Keeping one direction of a positive remainder for a well between two plateaus

(a) A particle on the line has H = −d²/dx² + V with V = 2 tanh³x + 4 tanh²x (ħ²/2m = 1). E₀ is its lowest energy. Compare V with a solvable potential, then improve that bound by the Cauchy–Schwarz inequality.
(b) As in (a), with V = 2 tanh³x + 20 tanh²x.
(c) As in (a), with V = 2 tanh³x + 36 tanh²x.

Bounds are rounded outwards (lower ones down, upper ones up). Percentages come from the rounded numbers as printed.

(a) Put t = tanh x ∈ (−1, 1), so that t′ = 1 − t² and V = 2t³ + 4t², which tends to 2 on the left and 6 on the right.

With the Rosen–Morse potential V₀ = 15t²/4 + 3t/4, H₀ has levels eₙ = 15/4 − (3/2 − n)² − (9/64)/(3/2 − n)² while 3/2 − n > √6/4, and a continuum from 3. It has φ = e^(−x/4) (sech x)^(3/2) at energy e₀ = 23/16 and a gap Δ = 25/16 above it. The remainder P = V − V₀ + 1 is nonnegative,
  V − V₀ + 1 = 2t³ + t²/4 − 3t/4 + 1 = (t + 1)[2(t − 7/16)² + 79/128] ≥ 0
and dropping it gives E₀ ≥ 23/16 − 1 = 7/16.

Keep instead P ≥ |Pφ⟩⟨Pφ|/⟨P⟩ and H₀ ≥ e₀ + Δ(1 − |φ⟩⟨φ|). Their sum exceeds e₀ by at least the lower eigenvalue δ of a 2 × 2 matrix on the span of φ and Pφ, with trace Δ + ⟨P²⟩/⟨P⟩ and determinant Δ⟨P⟩. Averaging over the normalized φ², (n + 3)⟨tⁿ⁺¹⟩ = n⟨tⁿ⁻¹⟩ − (1/2)⟨tⁿ⟩, so ⟨t⟩ = −1/6, ⟨t²⟩ = 13/48, ⟨t³⟩ = −3/32, ⟨t⁴⟩ = 55/384, ⟨t⁵⟩ = −49/768 and ⟨t⁶⟩ = 383/4096. Then
  ⟨P⟩ = ⟨2t³ + t²/4 − 3t/4 + 1⟩ = −3/16 + 13/192 + 1/8 + 1 = 193/192
  ⟨P²⟩ = ⟨4t⁶ + t⁵ − 47t⁴/16 + 29t³/8 + 17t²/16 − 3t/2 + 1⟩ = 383/1024 − 49/768 − 2585/6144 − 87/256 + 221/768 + 1/4 + 1 = 2227/2048
  trace = 25/16 + (2227/2048)/(193/192) = 16331/6176 and determinant = 4825/3072
so E₀ ≥ 7/16 + δ = 7/16 + 16331/12352 − √((16331/12352)² − 4825/3072) > 1.3384. From above, φ itself gives E₀ ≤ 7/16 + 193/192 = 277/192 < 1.4428.

Take ψ = (1 + t/6)φ with φ = e^(−x/2) (sech x)^(4/3), so that ψ′/φ = −7t²/18 − 17t/12 − 1/3. Averaging over the normalized φ², (n + 8/3)⟨tⁿ⁺¹⟩ = n⟨tⁿ⁻¹⟩ − ⟨tⁿ⟩, so ⟨t⟩ = −3/8, ⟨t²⟩ = 3/8, ⟨t³⟩ = −27/112, ⟨t⁴⟩ = 27/112 and ⟨t⁵⟩ = −81/448. Then
  norm = ⟨t²/36 + t/3 + 1⟩ = 1/96 − 1/8 + 1 = 85/96
  kinetic = ⟨49t⁴/324 + 119t³/108 + 979t²/432 + 17t/18 + 1/9⟩ = 7/192 − 17/64 + 979/1152 − 17/48 + 1/9 = 145/384
  potential = ⟨t⁵/18 + 7t⁴/9 + 10t³/3 + 4t²⟩ = −9/896 + 3/16 − 45/56 + 3/2 = 783/896
and E₀ ≤ (145/384 + 783/896)/(85/96) = 841/595 < 1.4135.

So 1.3384 ≤ E₀ ≤ 1.4135, a gap of 13% of the binding energy (0.591 below the continuum at 2). Numerically (uncertified) E₀ ≈ 1.40913. On the same scale the lower bounds 0.4375 and 1.3384 miss it by 164% and 12%, and the upper bounds 1.4428 and 1.4135 by 5.7% and 0.74%. The projection recovers 93% of what dropping P lost.

(b) Put t = tanh x ∈ (−1, 1), so that t′ = 1 − t² and V = 2t³ + 20t², which tends to 18 on the left and 22 on the right.

With the Rosen–Morse potential V₀ = 20t², H₀ has levels eₙ = 20 − (4 − n)² while 4 − n > 0, and a continuum from 20. It has φ = sech⁴x at energy e₀ = 4 and a gap Δ = 7 above it. The remainder P = V − V₀ + 2 is nonnegative,
  V − V₀ + 2 = 2t³ + 2 = (t + 1)[2(t − 1/2)² + 3/2] ≥ 0
and dropping it gives E₀ ≥ 4 − 2 = 2.

Averaging over the normalized φ², (n + 8)⟨tⁿ⁺¹⟩ = n⟨tⁿ⁻¹⟩, so ⟨t³⟩ = 0 and ⟨t⁶⟩ = 5/429. Then
  ⟨P⟩ = ⟨2t³ + 2⟩ = 2
  ⟨P²⟩ = ⟨4t⁶ + 8t³ + 4⟩ = 20/429 + 4 = 1736/429
  trace = 7 + (1736/429)/2 = 3871/429 and determinant = 14
so E₀ ≥ 2 + δ = 2 + 3871/858 − √((3871/858)² − 14) > 3.9907. From above, φ itself gives E₀ ≤ 2 + 2 = 4.

So 3.9907 ≤ E₀ ≤ 4.0000, a gap of 0.23% of the zero-point energy. Numerically (uncertified) E₀ ≈ 3.99404. On the same scale the lower bounds 2.0000 and 3.9907 miss it by 50% and 0.084%, and the upper by 0.15%. The projection recovers 99.8% of what dropping P lost.

(c) Put t = tanh x ∈ (−1, 1), so that t′ = 1 − t² and V = 2t³ + 36t², which tends to 34 on the left and 38 on the right.

With the Rosen–Morse potential V₀ = 143t²/4, H₀ has levels eₙ = 143/4 − (11/2 − n)² while 11/2 − n > 0, and a continuum from 143/4. It has φ = (sech x)^(11/2) at energy e₀ = 11/2 and a gap Δ = 10 above it. The remainder P = V − V₀ + 7/4 is nonnegative,
  V − V₀ + 7/4 = 2t³ + t²/4 + 7/4 = (t + 1)[2(t − 7/16)² + 175/128] ≥ 0
and dropping it gives E₀ ≥ 11/2 − 7/4 = 15/4.

Averaging over the normalized φ², (n + 11)⟨tⁿ⁺¹⟩ = n⟨tⁿ⁻¹⟩, so ⟨t²⟩ = 1/12, ⟨t³⟩ = 0, ⟨t⁴⟩ = 1/56, ⟨t⁵⟩ = 0 and ⟨t⁶⟩ = 5/896. Then
  ⟨P⟩ = ⟨2t³ + t²/4 + 7/4⟩ = 1/48 + 7/4 = 85/48
  ⟨P²⟩ = ⟨4t⁶ + t⁵ + t⁴/16 + 7t³ + 7t²/8 + 49/16⟩ = 5/224 + 1/896 + 7/96 + 49/16 = 1213/384
  trace = 10 + (1213/384)/(85/48) = 8013/680 and determinant = 425/24
so E₀ ≥ 15/4 + δ = 15/4 + 8013/1360 − √((8013/1360)² − 425/24) > 5.51804. From above, φ itself gives E₀ ≤ 15/4 + 85/48 = 265/48 < 5.52084.

So 5.51804 ≤ E₀ ≤ 5.52084, a gap of 0.051% of the zero-point energy. Numerically (uncertified) E₀ ≈ 5.518899. On the same scale the lower bounds 3.75000 and 5.51804 miss it by 32% and 0.016%, and the upper by 0.035%. The projection recovers 99.95% of what dropping P lost.